Certifying the spin gap of a C₁₂H₁₂ non-Kekulé diradical with one square in the Hubbard model

The molecule is C₁₂H₁₂, with the SMILES [CH2]C(=C)C(=C)C([CH2])=C1C=CC1=C. Its 12 carbons, numbered in that order, have one π orbital each, and the 12 bonds are 1–2–3, 4–5, 6–7, 8–9–10–11–12, 2–4, 4–6, 6–8 and 8–11. The Hamiltonian is H = −t Σ hᵢⱼ + U Σ nᵢ↑nᵢ↓, where hᵢⱼ = Σσ (c†ᵢσ cⱼσ + h.c.) hops along a bond. Here t = 1 and U = 2, so energies are in units of t.

For 12 π electrons in this finite lattice model, E(S) is the lowest energy with total spin S. Which spin lies lowest, and by how much?

Bounds are rounded outwards (lower ones down, upper ones up). Gaps and ratios come from the rounded numbers.

The Hückel levels are ±2.376, ±1.970, ±1.286, ±0.684, ±0.595 and 0 (twice), so 12 free electrons leave an open shell, with two in the two orbitals at 0. That level is spanned by |1⟩ − |3⟩ and |7⟩ − |8⟩ + |10⟩, which share no atom. Atoms 1, 3, 4, 7, 8, 10 and 12 form one sublattice, against five in the other, so Lieb's theorem gives S = 1, but not the size of the gap. The table has the first four of the seven possible spins.

S | multiplets | free electrons | E(S) ≤ (Lanczos vector)
0 | 226,512 | −13.82 | −9.2315
1 | 382,239 | −13.82 | −9.2422
2 | 196,625 | −12.63 | −8.5050
3 | 44,044 | −11.26 | −7.6754

The trial states suggest Δ = E(0) − E(1) ≈ 0.0107, but a positive lower bound on Δ needs a lower bound on E(0) above −9.2422. We minimize ⟨H⟩ over moments for which ⟨A†B⟩ is a positive semidefinite matrix, and verify the dual solution in interval arithmetic. The sector enters as ⟨A†Z⟩ = 0 for Z = Σnᵢ − 12 and the total Sᶻ − S and S⁺, which annihilate a multiplet's top state. Moments are averaged over particle–hole conjugation and the symmetry (1↔3). Rung 0 draws A and B from 1, cᵢσ, nᵢ, nᵢ↑nᵢ↓, cᵢ↑cᵢ↓ and the spins Sᵢ, and each later rung adds a family, all together with adjoints, spin-rotated images and i ↔ j.

rung | added | moments | seconds | E(0) ≥ | E(1) ≥ | Δ ≥ | Δ ≤
0 | – | 265 and 469 | 0.6 | −13.8210 | −13.8210 | −4.5788 | 4.5895
1 | nᵢ↓cᵢ↑ on the 12 atoms | 346 and 636 | 0.5 | −9.9285 | −9.7244 | −0.6863 | 0.4929
2 | Sᶻᵢcⱼ↑ + S⁻ᵢcⱼ↓ on the 12 bonds | 642 and 1275 | 2.6 | −9.4985 | −9.4115 | −0.2563 | 0.1800
3 | Sᶻᵢcₖ↑ + S⁻ᵢcₖ↓ on the 15 pairs i, k two bonds apart | 1283 and 2622 | 14 | −9.3649 | −9.3351 | −0.1227 | 0.1036
4 | c†ⱼ↓cᵢ↑cᵢ↓ on the 12 bonds | 1937 and 4001 | 38 | −9.3598 | −9.3291 | −0.1176 | 0.0976

No rung proves Δ > 0: the last leaves 0.1283 between the bounds on E(0), which is 12 times the expected gap. The differences of each rung's two lower bounds, −0.2041, −0.0870, −0.0298 and −0.0307 from rung 1 on, are only estimates, and rungs 1, 2, 3 and 4 have the sign opposite to the trial states'.

Fixing Sᶻ = 0 alone could never prove this order, since the triplet has such a component too. At rung 2 the bound with no condition on the spin is −9.5019, against −9.4985 for S = 0.

Some uncertified moments at rung 4, beside the symmetry-averaged trial states', are:

moment | S = 0, optimum | S = 0, trial | S = 1, optimum | S = 1, trial
⟨Sᶻ₁⟩ | 0.000 | 0.000 | 0.289 | 0.293
⟨Sᶻ₂⟩ | 0.000 | 0.000 | −0.065 | −0.070
⟨Sᶻ₄⟩ | 0.000 | 0.000 | 0.032 | 0.037
⟨Sᶻ₅⟩ | 0.000 | 0.000 | −0.042 | −0.070
⟨Sᶻ₆⟩ | 0.000 | 0.000 | −0.044 | −0.059
⟨Sᶻ₇⟩ | 0.000 | 0.000 | 0.203 | 0.218
⟨Sᶻ₈⟩ | 0.000 | 0.000 | 0.173 | 0.203
⟨Sᶻ₉⟩ | 0.000 | 0.000 | −0.040 | −0.062
⟨h₁₂⟩ | 1.204 | 1.217 | 1.203 | 1.212
⟨h₂₄⟩ | 0.727 | 0.680 | 0.726 | 0.698
⟨h₄₅⟩ | 1.516 | 1.569 | 1.506 | 1.545
⟨h₄₆⟩ | 0.758 | 0.707 | 0.761 | 0.724
⟨h₆₇⟩ | 1.302 | 1.360 | 1.310 | 1.347
⟨h₆₈⟩ | 1.015 | 0.974 | 0.998 | 0.978
⟨h₈₉⟩ | 0.982 | 0.961 | 0.966 | 0.957
⟨h₈,₁₁⟩ | 0.662 | 0.640 | 0.656 | 0.640
electrons per orbital at −0.684 | 1.857 | 1.871 | 1.853 | 1.865
electrons per orbital at −0.595 | 1.830 | 1.855 | 1.815 | 1.841
electrons per orbital at 0.000 | 1.000 | 1.000 | 1.000 | 1.000
electrons per orbital at 0.595 | 0.170 | 0.145 | 0.185 | 0.159

For other values of U the first rungs give these lower bounds on Δ.

U | E(1) ≤ | E(0) ≤ | difference | rung 1 | rung 2
1 | −11.283 | −11.280 | 0.003 | −0.334 | −0.121
4 | −6.424 | −6.402 | 0.022 | −1.158 | −0.442
8 | −3.743 | −3.725 | 0.018 | −1.239 | −0.445
16 | −1.971 | −1.962 | 0.009 | −0.859 | −0.282